Weighted Anderson clusters for the spin-(½, 3/2, ½) Heisenberg isosceles triangular tube

Each cell n ∈ ℤ has spins aₙ, bₙ and cₙ of lengths ½, 3/2 and ½ (ħ = 1), and

H = Σₙ [aₙ·aₙ₊₁ + bₙ·bₙ₊₁ + cₙ·cₙ₊₁ + 0.75 (aₙ·bₙ + bₙ·cₙ) − 2 aₙ·cₙ].

Bound the ground-state energy per cell, e, by sharing each coupling among its copies in a finite cluster, equally and then optimally.

Gaps and percentage ranges come from the printed, rounded bounds, and the ranges are rounded outwards (lower ends down, upper ends up).

If the translates of K add up to H, then e is at least K's lowest level. All bounds are verified and rounded outwards. On the consecutive sites a₁, b₁, c₁, a₂, b₂, c₂ (written a₁…c₂), equal shares give

K = a₁·a₂ + b₁·b₂ + c₁·c₂ + (3/8) (a₁·b₁ + a₂·b₂ + b₁·c₁ + b₂·c₂) − a₁·c₁ − a₂·c₂.

The lowest sectors of K begin at −6.1742 for total spin 0 (6 multiplets), −5.552 for 1 (14), −4.401 for 2 (15) and −2.661 for 3 (11). So e ≥ −6.175.

On b₁…b₃, equal shares give

K = a₂·a₃ + (1/2) (b₁·b₂ + b₂·b₃) + c₁·c₂ + (3/8) (a₂·b₂ + a₃·b₃ + b₁·c₁ + b₂·c₂) − 2 a₂·c₂.

The lowest sectors of K begin at −4.694 for total spin ½ (29 multiplets), −5.560 for 3/2 (46), −4.623 for 5/2 (45) and −3.335 for 7/2 (32). So e ≥ −5.560.

The lowest multiplet has ⟨a₂·b₂⟩ = −0.80 and ⟨a₃·b₃⟩ = −0.93; ⟨b₁·c₁⟩ = −0.93 and ⟨b₂·c₂⟩ = −0.80. To first order, moving part of a positive coupling to a copy with a higher mean raises the level. Optimizing and rounding gives

K = a₂·a₃ + 0.5 b₁·b₂ + 0.5 b₂·b₃ + c₁·c₂ + 0.6 a₂·b₂ + 0.15 a₃·b₃ + 0.1 b₁·c₁ + 0.65 b₂·c₂ − 2 a₂·c₂.

The lowest sectors of K begin at −4.759 for total spin ½, −5.5324 for 3/2, −4.921 for 5/2 and −3.987 for 7/2. So e ≥ −5.533. This cluster's −5.532 in the table below uses the shares before rounding.

Matrix-product states of bond dimension χ give e ≤ −4.887 (χ = 2), −5.000 (χ = 4), −5.110 (χ = 8), −5.142 (χ = 16), −5.152 (χ = 32) and −5.154 (χ = 48). For 8 of the 15 clusters tried, picked by their results, the table has the lower bound with equal shares, that level's total spin, and the bound with optimized shares. A gap is the distance to −5.154 as a fraction of |e| ≈ 5.154.

cluster | spins | states | equal shares | total spin | gap | optimized | gap | time
a₁…c₂ | 6 | 256 | −6.175 | 0 | 20% | −6.175 | 20% | 0.02 s
b₁…b₃ | 7 | 1024 | −5.560 | 3/2 | 7.9% | −5.532 | 7.3% | 0.08 s
c₁…a₄ | 8 | 1024 | −5.948 | 0 | 15% | −5.928 | 15% | 0.1 s
a₁…b₃ | 8 | 2048 | −5.543 | 1 | 7.5% | −5.468 | 6.1% | 0.3 s
b₁…c₃ | 8 | 2048 | −5.543 | 1 | 7.5% | −5.468 | 6.1% | 0.3 s
b₁…a₄ | 9 | 4096 | −5.455 | 3/2 | 5.8% | −5.400 | 4.8% | 0.4 s
b₁…b₄ | 10 | 16384 | −5.499 | 0 | 6.7% | −5.380 | 4.4% | 3 s
c₁…a₅ | 11 | 16384 | −5.436 | 3/2 | 5.5% | −5.367 | 4.1% | 3 s

So −5.367 ≤ e ≤ −5.154. The lower bound comes from the row c₁…a₅, whose shares are listed below. Optimized, b₁…a₄ already beats the −5.436 of eleven spins with equal shares. On a₁…b₃ optimizing gains 0.075. With the rest kept equal, reweighting aₙ·aₙ₊₁ and bₙ·bₙ₊₁ alone recovers 0.6% of the unrounded gain; aₙ·bₙ and bₙ·cₙ alone, 96%; aₙ·cₙ alone, 8% (separate gains need not add up).

On c₁…a₅, the rounded shares below, listed from left to right, prove e ≥ −5.367. At the optimum, some state of the lowest level gives all copies of a term one mean. The means are uncertified.

term | copies' means at equal shares | new shares | common mean at the optimum | trial state
aₙ·aₙ₊₁ | −0.36, −0.33, −0.38 | 0.33, 0.48, 0.19 | −0.350 | −0.333
bₙ·bₙ₊₁ | −2.88, −2.88 | 0.5, 0.5 | −2.817 | −2.642
cₙ·cₙ₊₁ | −0.38, −0.33, −0.36 | 0.19, 0.48, 0.33 | −0.350 | −0.333
aₙ·bₙ | −1.00, −0.80, −0.93 | 0.02, 0.6, 0.13 | −0.912 | −0.910
bₙ·cₙ | −0.93, −0.80, −1.00 | 0.13, 0.6, 0.02 | −0.912 | −0.910
aₙ·cₙ | 0.24, 0.24, 0.24 | −0.23, −1.54, −0.23 | 0.241 | 0.241

The classical energy is −4.375, so fluctuations deepen it by 17.8 to 22.7%. Linear spin-wave theory gives −5.1169, above [−5.367, −5.154].

With coupling J on aₙ·cₙ, the cluster b₁…b₃ has these rounded best shares. The upper bounds use χ ≤ 16.

J | equal-share bound | shares of bₙ·bₙ₊₁ | aₙ·bₙ | bₙ·cₙ | e ≥ | e ≤
−0.5 | −5.249 | 0.5, 0.5 | 0.6, 0.15 | 0.2, 0.55 | −5.223 | −4.788
−1 | −5.346 | 0.5, 0.5 | 0.6, 0.15 | 0.2, 0.55 | −5.320 | −4.904
−3 | −5.788 | 0.5, 0.5 | 0.6, 0.15 | 0.1, 0.65 | −5.760 | −5.386
−4 | −6.024 | 0.5, 0.5 | 0.6, 0.15 | 0.1, 0.65 | −5.995 | −5.631